Four protons and six neutrons in the 0g9/2 shell with pairing and a quadrupole force: bounds on the lowest I = 1, T = 1 level

Four protons and six neutrons occupy one j = 9/2 orbit, a finite basis of 20 states, as in the simplest model of ⁹⁰Ru on a ⁸⁰Zr core. In MeV,
H = −5 n₀ − 0.88 n₁ − 0.65 n₂ − 0.35 n₃ − 0.02 n₄ + 0.29 n₅ + 0.48 n₆ + 0.48 n₇ + 0.18 n₈ − 0.55 n₉,
where n_J counts the pairs of angular momentum J = 0, …, 9 (isospin 1 for even J, 0 for odd). The pair energies are those of a quadrupole–quadrupole attraction, rounded, with a further 4 MeV of attraction for J = 0. Bound E, the lowest of the 40 levels with total spin I = 1 and isospin T = 1.

After allowing for any numerical error, bounds are rounded outwards (lower ones down, upper ones up), and the certificate's collected terms down. Gaps and percentages come from the printed numbers.

⟨H⟩ depends only on the mean n_J ≥ 0, so minimizing it under any conditions that every state obeys bounds E from below. There are 10·9/2 = 45 pairs, so E ≥ 45·(−5) = −225. Written as a sum over pairs, T² fixes Y = n₀ + n₂ + n₄ + n₆ + n₈ at T(T + 1)/2 + 3·10·8/8 = 31. Likewise I² fixes X = 2 n₁ + 6 n₂ + 12 n₃ + 20 n₄ + 30 n₅ + 42 n₆ + 56 n₇ + 72 n₈ + 90 n₉ at I(I + 1) + 10·8·j(j + 1) = 2 + 1980 = 1982. These sum rules give −110.76, at n₀ = 755/36, n₈ = 361/36 and n₉ = 14.

The square of the rank-k multipole operator (k = 2, …, 9) can't be negative. Recoupled into pairs, it is G_k = 10 + 2 Σ R_k(J) n_J ≥ 0, with R_k(J) = −10(−1)^J{9/2 9/2 J; 9/2 9/2 k} (a 6j symbol). The isovector one (k ≥ 1) is G′_k = 30 + 2 (Σ_(J even) − 3 Σ_(J odd)) R_k(J) n_J ≥ 0. The SO(5) quasi-spin Casimir gives n₀ = [(10 − v)(16 − v)/4 + t(t + 1) − 2]/10 at seniority v and reduced isospin t. State counting allows (v, t) = (4, 1), (6, 2), (6, 1), (8, 1) and (8, 0), with n₀ = 9/5, 7/5, 1, 2/5 and 1/5, so 1/5 ≤ n₀ ≤ 9/5.

Of these 19 inequalities the minimum violates ten. Each step imposes the violated one that raises the bound most. Only the closest runners-up are named, and bounds come from the unrounded minima.
1. Imposing n₀ ≤ 9/5 gives E ≥ −28.81, at n₀ = 9/5, n₂ ≈ 20.92, n₈ ≈ 8.28 and n₉ = 14. In its place, G₅ (which was −36) would give −53.89, G₉ (which was −32) would give −63.77 and G₃ (which was −34) would give −64.29.
2. G₉ = 10 − (92378 n₀ − 75582 n₁ + 50388 n₂ − 27132 n₃ + 11628 n₄ − 3876 n₅ + 969 n₆ − 171 n₇ + 19 n₈ − n₉)/46189 is −16.4 there. Imposing G₉ ≥ 0 gives E ≥ −24.68, at n₀ = 9/5, n₁ ≈ 5.31, n₂ ≈ 13.83, n₈ ≈ 15.37 and n₉ ≈ 8.69. In its place, G′₁ (which was −72) would give −24.90, G′₃ (which was −21) would give −26.06 and G₃ (which was −8.1) would give −26.47.
3. G′₉ = 30 − (92378 n₀ + 226746 n₁ + 50388 n₂ + 81396 n₃ + 11628 n₄ + 11628 n₅ + 969 n₆ + 513 n₇ + 19 n₈ + 3 n₉)/46189 is −14.8 there. Imposing G′₉ ≥ 0 gives E ≥ −21.22, at n₀ = 9/5, n₁ ≈ 3.06, n₂ ≈ 7.80, n₄ ≈ 11.48, n₈ ≈ 9.92 and n₉ ≈ 10.94. In its place, G₃ (which was −21) would give −21.57.
4. G′₂ = 30 + (66 n₀ − 174 n₁ + 43 n₂ − 69 n₃ + n₄ + 57 n₅ − 32 n₆ + 96 n₇ − 12 n₈ − 108 n₉)/33 is −11.4 there. Imposing G′₂ ≥ 0 gives E ≥ −19.30, at n₀ = 9/5, n₁ ≈ 3.05, n₂ ≈ 8.19, n₄ ≈ 9.78, n₇ ≈ 1.85, n₈ ≈ 11.23 and n₉ ≈ 9.10. In its place, G′₁ (which was −28) would give −19.99.
5. G₃ = 10 − (6006 n₀ + 4550 n₁ + 2093 n₂ − 555 n₃ − 2429 n₄ − 2709 n₅ − 1120 n₆ + 1568 n₇ + 2940 n₈ − 1764 n₉)/3003 is −2.6 there. Imposing G₃ ≥ 0 gives E ≥ −18.89, at n₀ = 9/5, n₁ ≈ 2.794, n₂ ≈ 7.505, n₄ ≈ 11.071, n₇ ≈ 1.869, n₈ ≈ 10.624 and n₉ ≈ 9.337. In its place, G′₁ (which was −18) would give −19.27.
6. G′₁ = 30 − (198 n₀ − 570 n₁ + 174 n₂ − 450 n₃ + 118 n₄ − 234 n₅ + 30 n₆ + 78 n₇ − 90 n₈ + 486 n₉)/99 is −21.6 there. Imposing G′₁ ≥ 0 gives E ≥ −18.21, at n₀ = 9/5, n₁ ≈ 0.944, n₂ ≈ 7.52, n₃ ≈ 3.97, n₄ ≈ 8.48, n₅ ≈ 0.830, n₈ ≈ 13.19 and n₉ ≈ 8.25. In its place, G′₄ (which was −4.4) would give −18.86.
7. G₄ = 10 + (2574 n₀ + 1534 n₁ + 39 n₂ − 1041 n₃ − 1051 n₄ − 51 n₅ + 984 n₆ + 664 n₇ − 1116 n₈ + 324 n₉)/1287 is −4.58 there. Imposing G₄ ≥ 0 gives E ≥ −17.36, at n₀ = 9/5, n₁ ≈ 3.02, n₂ ≈ 6.43, n₃ ≈ 0.0840, n₄ ≈ 9.87, n₅ ≈ 2.84, n₈ ≈ 12.90 and n₉ ≈ 8.06.
8. G′₄ = 30 + (2574 n₀ − 4602 n₁ + 39 n₂ + 3123 n₃ − 1051 n₄ + 153 n₅ + 984 n₆ − 1992 n₇ − 1116 n₈ − 972 n₉)/1287 is −1.8 there. Imposing G′₄ ≥ 0 gives E ≥ −17.35, at n₀ = 9/5, n₁ ≈ 2.85, n₂ ≈ 6.57, n₃ ≈ 0.391, n₄ ≈ 9.58, n₅ ≈ 2.70, n₆ ≈ 0.211, n₈ ≈ 12.85 and n₉ ≈ 8.07.
Now all 19 hold, and G₉ and G′₉ are no longer tight. For a certificate, subtract the conditions with rounded multipliers, collect terms, and give all 45 pairs the lowest coefficient:
H ≥ H − 4.157 (9/5 − n₀) − 0.07828 G′₂ − 0.4259 G₃ − 0.1575 G′₁ − 0.2087 G₄ − 0.006017 G′₄ − 0.7198 (Y − 31) − 0.01293 (X − 1982)
≥ 26.8585 − 0.9820 n₀ − 0.9819 n₁ − 0.9823 n₂ − 0.9819 n₃ − 0.9822 n₄ − 0.9821 n₅ − 0.9823 n₆ − 0.2237 n₇ − 0.9824 n₈ − 0.9826 n₉
≥ 26.8585 − 45·0.9826 ≥ −17.36. The unrounded certificate, which isn't printed, proves the stronger −17.35.
Leaving out one group at a time, the linear program falls to −25.44 without seniority, to −21.10 without the G′_k, to −20.06 without the odd-rank G_k and to −18.21 without the even-rank G_k.

Trial states in this sector bound E from above. One of greatest G₂, with n_J ≈ 1.19, 1.10, 6.11, 2.19, 6.13, 2.48, 6.64, 2.55, 10.94, 5.67, gives E ≤ −7.79. The best I = 1, T = 1 vector in 2,556 determinants (0.9 s), with n_J ≈ 1.68, 0.95, 5.49, 2.02, 6.09, 2.54, 7.04, 3.11, 10.71, 5.38, gives E ≤ −9.05. The best vector's excess of 8.31 MeV over −17.36 comes from the certificate's terms (multiplier times value in the unrounded state), led by 0.7589·3.11 for n₇ (28%), 0.2087·7.01 for G₄ (18%), 0.1575·9.11 for G′₁ (17%), 0.07828·16.6 for G′₂ (16%) and 0.4259·2.64 for G₃ (14%).

For O of the form a†a†a† (T1) or a†a†a (T2), the three-body terms of O†O + OO† ≥ 0 cancel, which leaves 49 matrix conditions on the n_J, of size ≤ 10. Step 8 violates 32, above all T2 at rank 3/2 and isospin 1/2. That one implies 16 n₀ + 3 n₁ − n₂ + 9 n₃ + 2 n₄ + 18 n₅ + 77 n₆ + 23 n₇ − 59 n₈ + 28 n₉ ≥ 0, where step 8 has −414, and this cut alone gives −16.22. With all 49, a minimum (uncertified) has n_J ≈ 1.80, 1.51, 6.09, 1.96, 6.65, 1.79, 5.57, 2.12, 10.89, 6.61.
conditions | E ≥ | gap | time
sum rules | −110.76 | 1220% | <1 ms
linear program | −17.35 | 99.5% | 3 ms
+ T1 | −13.33 | 51% | 40 ms
+ T2 | −12.58 | 42% | 0.1 s
Gaps to the upper bound are shares of the 8.34 MeV of binding below −0.71, the mean energy of all T = 1 states. So −12.58 ≤ E ≤ −9.05 MeV, with the lower bound from the T2 row, whose own certificate isn't printed.

Adding ⟨H⟩ ≤ −9.05 and extremizing each n_J encloses its mean in the true lowest state.
J | linear program | + T1, T2
0 | 0.20 to 1.80 | 0.95 to 1.80
1 | 0.00 to 4.12 | 0.36 to 2.77
2 | 0.16 to 10.95 | 2.35 to 7.48
3 | 0.00 to 8.03 | 0.54 to 4.51
4 | 1.19 to 15.37 | 4.08 to 11.37
5 | 0.00 to 6.37 | 0.95 to 4.15
6 | 0.01 to 14.23 | 4.44 to 10.97
7 | 0.00 to 7.48 | 1.45 to 4.54
8 | 6.72 to 15.26 | 8.38 to 12.68
9 | 3.60 to 8.17 | 4.44 to 6.66
An average state of this isospin has n₀ = 31/45, so the lowest one has at least 1.3 times as many J = 0 pairs.